Eleven strictly correlated electrons in a dome-shaped dot with a dome-shaped core

In the continuous plane, eleven electrons have a density ρ that is the sum of a part ∝ (1 − r²/4)² for r < 2, holding 1, and a part ∝ (1 − r²/36)^(3/2) for r < 6, holding 10. Pairs at distance d repel with w = exp(−d/2)/d. V is the least mean repulsion of any plan, a joint distribution of the 11 positions with density ρ.

Bounds on V are rounded outwards (lower ones down, upper ones up), and percentages come from the printed numbers unless stated otherwise.

A first bound uses only ∫r²ρ = 1·1 + 10·(72/7) = 727/7. As Σ_{i<j} d² = 11Σ|r_i|² − |Σr_i|², the mean d² of the 55 pairs is at most (1/5)·(727/7) ≈ 20.8, and since w is falling and convex in d², V is at least 55 times w at that d²: V ≥ 1.23.

Upper bounds. The mean number N(r) within r is 1, 2, … at r = 0.878, 1.33, 1.76, 2.19, 2.58, 2.95, 3.32, 3.71, 4.13, 4.65. Cut ρ into 2200 thin annuli of equal weight, deal them into 200 equally likely configurations, optimize each one's angles and rotate it at random. Placing electrons at N(r) = t, 1 + t, 2 + t, … for 0 < t < 1 gives V ≤ 3.4405, the zigzag t, 2 − t, 2 + t, 4 − t, 4 + t, … gives 3.3993, and annealing the deal gives 3.3832 (20 s).

Lower bounds. Suppose w ≥ g = u(r) + u(r′) + Σ_{l≤L} K_l(r, r′) cos lθ at all radii and mutual angles θ, where each kernel K_l is positive semidefinite. Summed over all pairs and self-pairs, its term is a sum of squared multipole moments, which average at least those of ρ (zero for l > 0). So V ≥ 10∫ρu + ½∬ρρK₀ − ½Σ∫ρK_l(r, r). A semidefinite program finds g in 20 radial splines, and interval arithmetic checks it everywhere, lowering it slightly where needed. Gaps to the best plan are relative to its repulsion:
L | unknowns | V ≥ | gap | time | g at r = r′ = 2.8
0 | 210 | 1.5114 | 55% | 5 s | 0.0109
1 | 420 | 2.5854 | 24% | 8 s | 0.0338 + 0.0372 cos θ
2 | 630 | 3.0891 | 8.7% | 7 s | 0.0579 + 0.0748 cos θ + 0.0278 cos 2θ
3 | 840 | 3.2960 | 2.6% | 10 s | 0.0771 + 0.1052 cos θ + 0.0502 cos 2θ + 0.0166 cos 3θ
4 | 1050 | 3.3598 | 0.69% | 13 s | 0.0895 + 0.1245 cos θ + 0.0655 cos 2θ + 0.0275 cos 3θ + 0.0078 cos 4θ
6 | 1470 | 3.3727 | 0.31% | 15 s | 0.0957 + 0.1344 cos θ + 0.0736 cos 2θ + 0.0338 cos 3θ + 0.0123 cos 4θ + 0.0030 cos 5θ + 0.0002 cos 6θ
8 | 1890 | 3.3732 | 0.30% | 23 s | 0.0955 + 0.1342 cos θ + 0.0733 cos 2θ + 0.0337 cos 3θ + 0.0121 cos 4θ + 0.0029 cos 5θ + 0.0002 cos 6θ + 0.0001 cos 7θ + 0.0001 cos 8θ

So 3.3732 ≤ V ≤ 3.3832. What follows is uncertified. In the best plan, multipole fluctuations account for 7% of the unrounded gap (l = 0), 15% (l = 1), 6% (l = 2), 4% (l = 3), 3% (l = 4) and 3% (l = 5). The rest is any other l, w − g on the plan's pairs, and discretization.

The bound's derivative approximates the Kantorovich potential v = δV/δρ; a trap −v would balance the repulsion. The last three columns are averages over the best plan, for an electron at r and for the count within r:
r | N(r) | ρ | v − v(5.3) | outward force | distance to nearest neighbour | count's variance
0.38 | 0.20 | 0.44 | 1.41 | 0.20 | 1.7 | 0.16
0.66 | 0.59 | 0.41 | 1.34 | 0.29 | 1.7 | 0.24
1.2 | 1.71 | 0.31 | 1.15 | 0.40 | 1.7 | 0.35
1.7 | 2.87 | 0.21 | 0.947 | 0.40 | 1.9 | 0.16
2.1 | 3.79 | 0.18 | 0.791 | 0.38 | 2.0 | 0.38
2.6 | 5.05 | 0.16 | 0.607 | 0.35 | 2.1 | 0.96
3 | 6.13 | 0.14 | 0.473 | 0.32 | 2.3 | 0.13
3.4 | 7.20 | 0.12 | 0.354 | 0.28 | 2.5 | 0.63
3.8 | 8.22 | 0.10 | 0.252 | 0.23 | 2.6 | 0.56
4.3 | 9.35 | 0.075 | 0.147 | 0.19 | 2.8 | 0.38
4.9 | 10.36 | 0.042 | 0.0499 | 0.14 | 3.1 | 0.29
5.3 | 10.77 | 0.023 | 0 | 0.11 | 3.2 | 0.17

How closely the rounded series for g follow w at r = r′ = 2.8:
θ | w | L = 1 | L = 2 | L = 4 | L = 8
15° | 0.9493 | 0.0697 | 0.1542 | 0.2898 | 0.3192
30° | 0.3343 | 0.0660 | 0.1366 | 0.2262 | 0.2395
45° | 0.1598 | 0.0601 | 0.1108 | 0.1503 | 0.1526
60° | 0.0881 | 0.0524 | 0.0814 | 0.0876 | 0.0879
75° | 0.0533 | 0.0434 | 0.0532 | 0.0495 | 0.0516
90° | 0.0349 | 0.0338 | 0.0301 | 0.0318 | 0.0342
105° | 0.0244 | 0.0242 | 0.0145 | 0.0239 | 0.0244
120° | 0.0182 | 0.0152 | 0.0066 | 0.0181 | 0.0181
150° | 0.0124 | 0.0016 | 0.0070 | 0.0105 | 0.0122
180° | 0.0109 | −0.0034 | 0.0109 | 0.0108 | 0.0103

Each program's dual is a relaxed pair distribution. In any plan 11 + 2⟨Σ_{i<j} cos lθ⟩ is a mean square, but these distributions need to keep it nonnegative only for l ≤ L:
l | L = 1 | L = 2 | L = 4 | L = 8 | plan
1 | 0.9 | 0.1 | 0.3 | 0.4 | 0.5
2 | −93 | 1.6 | 0.3 | 0.3 | 0.5
3 | 37 | −80 | 3 | 2.1 | 2.0
4 | 104 | 46 | 7 | 8 | 8
5 | −29 | 15 | −30 | 2.2 | 1.8
6 | −64 | 78 | 58 | 10 | 13

Some of the plan's configurations, as radii and angles from the outermost, with their repulsion before rounding:
4.6 at 0°, 4.3 at 79°, 4.3 at 282°, 3.7 at 148°, 3.7 at 213°, 2.2 at 34°, 2.2 at 326°, 1.8 at 103°, 1.8 at 257°, 1.5 at 180°, 0.27 at 1°: repulsion 3.33
4.9 at 0°, 4.6 at 82°, 4.1 at 277°, 3.6 at 153°, 3.3 at 214°, 2.5 at 36°, 2.4 at 328°, 2.0 at 102°, 1.5 at 263°, 1.3 at 177°, 0.46 at 17°: repulsion 3.34
5.1 at 0°, 4.4 at 87°, 4.3 at 273°, 3.3 at 151°, 3.3 at 210°, 2.6 at 35°, 2.6 at 326°, 1.7 at 98°, 1.7 at 263°, 1.1 at 179°, 0.61 at 2°: repulsion 3.35
5.4 at 0°, 4.0 at 148°, 3.5 at 249°, 3.4 at 299°, 3.0 at 46°, 2.9 at 200°, 2.7 at 99°, 2.2 at 347°, 1.2 at 158°, 1.1 at 264°, 0.72 at 47°: repulsion 3.45
5.3 at 0°, 3.9 at 153°, 3.8 at 205°, 3.3 at 306°, 3.2 at 53°, 2.8 at 252°, 2.8 at 107°, 2.1 at 359°, 1.4 at 179°, 0.86 at 283°, 0.83 at 74°: repulsion 3.45